Binary alloy on the body-centred tetragonal lattice, with V₁, V₂, W₁ and W₂

The infinite body-centred tetragonal lattice consists of the integer points (x, y, z) with all three coordinates even or all odd, with metric R² = x² + y² + 3z². Each site has an occupation n = 0 or 1, and H = Σ V nᵢnⱼ + Σ W nᵢnⱼnₖ, counting each pair once, with couplings labelled by symmetry class. A solute atom has n = 1, and a host atom n = 0. W₁ acts on every image of the triangle (0,0,0), (2,0,0), (1,1,1) (8 per site). W₂ acts on every image of the right triangle (0,0,0), (2,0,0), (0,2,0) (4 per site).

class | R² | example | pairs per site
1 | 4 | (0,0,0) to (2,0,0) | 2
2 | 5 | (0,0,0) to (1,1,1) | 4

Bound the least energy per site E₀ at each concentration θ from 0 to 1, for (V₁, V₂, W₁, W₂) = (8, 2, 3, −1), (5, 4, 2, −1), (3, 1, 1, 1), (3, 2, −1, 1) and (−5, −3, 2, 1).

With spatial averages θ = ⟨n⟩, P = ⟨nᵢnⱼ⟩ and T = ⟨nᵢnⱼnₖ⟩, the energy per site is E = 2V₁P₁ + 4V₂P₂ + 8W₁T₁ + 4W₂T₂. An inequality that holds in every state of a small cluster can be averaged over all the cluster's symmetry images. That makes it a linear constraint on these moments in any configuration, periodic or not. Below, a, b, c, … are the values on a cluster's sites, in order, and brackets give the classes of their pairs. Coexisting domains of two structures attain the chord between their points (θ, E). Kanamori's method proves a chord to be E₀ by writing E minus the chord as a sum of nonnegative terms.

For (8, 2, 3, −1), E = 16P₁ + 8P₂ + 24T₁ − 4T₂. A search of periodic cells suggests these structures, with moments (θ, P₁, P₂, T₁, T₂):
I: the pure host; (0, 0, 0, 0, 0); E = 0
II: solute atoms only where x + y + z ≡ 0 mod 4 (4-site cell, space group I4/mmm); (1/4, 0, 0, 0, 0); E = 0
III: solute atoms only where x − y ≡ 0 mod 4 (2-site cell, space group Cmmm); (1/2, 0, 1/4, 0, 0); E = 2
IV: host atoms only where x + y + z ≡ 0 mod 4 (4-site cell, space group I4/mmm); (3/4, 1/2, 1/2, 1/4, 1/2); E = 16
V: the pure solute; (1, 1, 1, 1, 1); E = 44

On the right triangle a (0,0,0), b (2,0,0), c (0,2,0) [ab, ac in class 1; abc in T₂], ⟨ab(1−c) + ac(1−b)⟩ = 2P₁ − 2T₂, so L₁ = P₁ − T₂ ≥ 0.
Chord I–II is exact, as E = 4L₁ + 12P₁ + 8P₂ + 24T₁ ≥ 0.
On the tetrahedron a (0,0,0), b (2,0,0), c (1,−1,1), d (1,1,1) [ab, cd in class 1; ac, ad, bc, bd in 2], the integer N = a+b+c+d has ⟨N⟩ = 4θ and ⟨N²⟩ = 4θ + 4P₁ + 8P₂, so (N−1)(N−2) ≥ 0 gives L₂ = 1 − 4θ + 2P₁ + 4P₂ ≥ 0.
Chord II–III is exact, as E − (8θ − 2) = 4L₁ + 2L₂ + 8P₁ + 24T₁ ≥ 0.
On (0,0,0), (2,0,0) [in class 1], L₃ = ⟨(1−a)(1−b)⟩ = 1 − 2θ + P₁ ≥ 0.
On (0,0,0), (2,0,0), (1,1,1) [ab in 1; ac, bc in 2; abc in T₁], L₄ = ⟨(1−a)(1−b)(1−c)⟩ = 1 − 3θ + P₁ + 2P₂ − T₁ ≥ 0.
On the tetrahedron a (0,0,0), b (2,0,0), c (1,−1,1), d (1,1,1), add these lines, whose means follow the arrows:
  a + b + c + d → 4θ
  −2(ab + cd) → −4P₁
  −2(ac + ad + bc + bd) → −8P₂
  3(abc + abd + acd + bcd) → 12T₁
Over 2⁴ states the least sum is 0, so L₅ = θ − P₁ − 2P₂ + 3T₁ ≥ 0.
Chord III–IV is exact, as E − (56θ − 26) = 4L₁ + 8L₃ + 18L₄ + 14L₅ ≥ 0.
On the sites of L₄, ⟨a(1−b)(1−c) + b(1−a)(1−c)⟩ = 2θ − 2P₁ − 2P₂ + 2T₁, so L₆ = θ − P₁ − P₂ + T₁ ≥ 0.
Chord IV–V is exact, as E − (112θ − 68) = 4L₁ + 36L₃ + 32L₄ + 56L₆ ≥ 0.

The formation energies E − 44θ are −11 (II), −20 (III) and −17 (IV). A linear program at fixed θ also bounds E₀, starting from the range that the one-site moment leaves each term alone (Fréchet's inequalities). The table gives its bound at the θ of II, III and IV as larger clusters are admitted, and the worst gap there, relative to the 13/2 by which III beats a random arrangement with the same θ, which has E = 17/2.

θ | 1/4 | 1/2 | 3/4 | gap
each term alone (Fréchet) | −1 | −2 | 15 | 62%
plus L on ≤ 3 sites | 0 | 2 | 16 | 0
plus L on ≤ 4 sites | 0 | 2 | 16 | 0

For (5, 4, 2, −1), E = 10P₁ + 16P₂ + 16T₁ − 4T₂. The candidates are:
I: θ = 0, E = 0
II: θ = 1/4, E = 0
VI: solute atoms only where x ≡ 0 mod 2 (2-site cell, space group P4/mmm); (1/2, 1/2, 0, 0, 1/2); E = 3
IV: θ = 3/4, E = 15
V: θ = 1, E = 38

Chord I–II is exact, as E = 4L₁ + 6P₁ + 16P₂ + 16T₁ ≥ 0.
Chord II–VI is exact, as E − (12θ − 3) = 4L₁ + 3L₂ + 4P₂ + 16T₁ ≥ 0.
Chord VI–IV is exact, as E − (48θ − 21) = 4L₁ + 21L₄ + 11L₅ + 4L₆ ≥ 0.
Chord IV–V is exact, as E − (92θ − 54) = 4L₁ + 22L₃ + 32L₄ + 48L₆ ≥ 0.
The formation energies E − 38θ are −19/2 (II), −16 (VI) and −27/2 (IV). At θ = 1/2 the linear program's bound, with Fréchet's inequalities always kept, drops from 3 to 2 without L₁. No other single L matters there.

For (3, 1, 1, 1), E = 6P₁ + 4P₂ + 8T₁ + 4T₂. The candidates are:
I: θ = 0, E = 0
II: θ = 1/4, E = 0
III: θ = 1/2, E = 1
VII: host atoms only where x + y + z ≡ 0 mod 3 (3-site cell, space group C2/m); (2/3, 1/3, 5/12, 1/6, 1/6); E = 17/3
VIII: host atoms only where 3x − y ≡ 0 mod 8 (4-site cell, space group Immm); (3/4, 1/2, 1/2, 1/4, 3/8); E = 17/2
IX: host atoms only where 2x + y ≡ 0 mod 5 (5-site cell, space group I4/m); (4/5, 3/5, 3/5, 2/5, 2/5); E = 54/5
V: θ = 1, E = 22

Chord I–II is exact, as E = 6P₁ + 4P₂ + 8T₁ + 4T₂ ≥ 0.
Chord II–III is exact, as E − (4θ − 1) = L₂ + 4P₁ + 8T₁ + 4T₂ ≥ 0.
On the square a (0,0,0), b (2,0,0), c (0,2,0), d (2,2,0), add:
  −(a + b + c + d) → −4θ
  abc + abd + acd + bcd → 4T₂
Over 2⁴ states the least sum is −2, so L₇ = 1 − 2θ + 2T₂ ≥ 0.
Chord III–VII is exact, as E − (28θ − 13) = 4L₃ + 7L₄ + 5L₅ + 2L₇ ≥ 0.
On a (0,0,0), b (2,0,0), c (0,2,0), d (2,2,0), e (1,1,1), add:
  2e + a + b + c + d → 6θ
  −2(ab + ac + bd + cd) → −8P₁
  −2(ae + be + ce + de) → −8P₂
  2(abe + ace + bde + cde) → 8T₁
  abc + abd + acd + bcd → 4T₂
Over 2⁵ states the least sum is 0, so L₈ = 3θ − 4P₁ − 4P₂ + 4T₁ + 2T₂ ≥ 0.
Chord VII–VIII is exact, as E − (34θ − 17) = 8L₃ + 9L₄ + 3L₅ + 2L₈ ≥ 0.
Chord VIII–IX is exact, as E − (46θ − 26) = 14L₃ + 12L₄ + 12L₆ + 2L₈ ≥ 0.
On the sites of L₁, L₉ = ⟨a(1−b)(1−c)⟩ = θ − 2P₁ + T₂ ≥ 0.
Chord IX–V is exact, as E − (56θ − 34) = 22L₃ + 12L₄ + 20L₆ + 4L₉ ≥ 0.
The formation energies E − 22θ are −11/2 (II), −10 (III), −9 (VII), −8 (VIII) and −34/5 (IX).

For (3, 2, −1, 1), E = 6P₁ + 8P₂ − 8T₁ + 4T₂. The candidates are:
I: θ = 0, E = 0
II: θ = 1/4, E = 0
III: θ = 1/2, E = 2
X: host atoms only where x − y ≡ 0 mod 3 (3-site cell, space group Fmmm); (2/3, 1/3, 1/2, 1/3, 1/6); E = 4
V: θ = 1, E = 10

On (0,0,0), (2,0,0), (1,1,1) [ac, bc in class 2; abc in T₁], ⟨ac(1−b) + bc(1−a)⟩ = 2P₂ − 2T₁, so L₁₀ = P₂ − T₁ ≥ 0.
Chord I–II is exact, as E = 8L₁₀ + 6P₁ + 4T₂ ≥ 0.
On (0,0,0), (2,0,0), (1,1,1) [ab in class 1; abc in T₁], L₁₁ = ⟨ab(1−c)⟩ = P₁ − T₁ ≥ 0.
On the sites of L₅, add:
  −4(a + b + c + d) → −16θ
  4(ab + cd) → 8P₁
  4(ac + ad + bc + bd) → 16P₂
  −3(abc + abd + acd + bcd) → −12T₁
Over 2⁴ states the least sum is −4, so L₁₂ = 1 − 4θ + 2P₁ + 4P₂ − 3T₁ ≥ 0.
Chord II–III is exact, as E − (8θ − 2) = 2L₁₁ + 2L₁₂ + 4T₂ ≥ 0.
Chord III–X is exact, as E − (12θ − 4) = 2L₇ + 2L₁₁ + 2L₁₂ ≥ 0.
On the sites of L₈, add:
  −(a + b + c + d) − 2e → −6θ
  2(ae + be + ce + de) → 8P₂
  −2(abe + ace + bde + cde) → −8T₁
  abc + abd + acd + bcd → 4T₂
Over 2⁵ states the least sum is −2, so L₁₃ = 1 − 3θ + 4P₂ − 4T₁ + 2T₂ ≥ 0.
Chord X–V is exact, as E − (18θ − 8) = 6L₃ + 2L₁₃ ≥ 0.
The formation energies E − 10θ are −5/2 (II), −3 (III) and −8/3 (X).

For (−5, −3, 2, 1), E = −10P₁ − 12P₂ + 16T₁ + 4T₂. The candidates are:
I: θ = 0, E = 0
XI: solute atoms only where 2x + y + 2z ≡ 0, 1, 3, 4 mod 8 (8-site cell, space group Fmmm); (1/2, 3/16, 1/4, 1/16, 0); E = −31/8
XII: host atoms only where 2x + y ≡ 0, 2 mod 5 (5-site cell, space group C2/m); (3/5, 3/10, 3/10, 1/10, 1/10); E = −23/5
VIII: θ = 3/4, E = −11/2
IX: θ = 4/5, E = −26/5
V: θ = 1, E = −2

On the tetrahedron a (0,0,0), b (2,0,0), c (0,2,0), d (1,1,1) [ab, ac in 1; ad in 2; abc in T₂; abd, acd in T₁], L₁₄ = ⟨abcd + a(1−b)(1−c)(1−d)⟩ = θ − 2P₁ − P₂ + 2T₁ + T₂ ≥ 0.
Chord I–XI is exact, as E + (31/4)θ = 3L₅ + (5/4)L₈ + L₁₄ + (1/2)T₂ ≥ 0.
Chord XI–XII is exact, as E − (−(29/4)θ − 1/4) = 3L₅ + (1/4)L₇ + (5/4)L₈ + L₁₄ ≥ 0.
Chord XII–VIII is exact, as E − (−6θ − 1) = L₄ + 3L₅ + 2L₈ ≥ 0.
Chord VIII–IX is exact, as E − (6θ − 10) = 6L₃ + 4L₄ + 12L₆ + 2L₈ ≥ 0.
Chord IX–V is exact, as E − (16θ − 18) = 14L₃ + 4L₄ + 20L₆ + 4L₉ ≥ 0.
The formation energies E + 2θ are −23/8 (XI), −17/5 (XII), −4 (VIII) and −18/5 (IX). At θ = 3/4 the linear program's bound drops from −11/2 to −6 without L₈. No other single L matters there.

The searches whose results were kept took 1 s.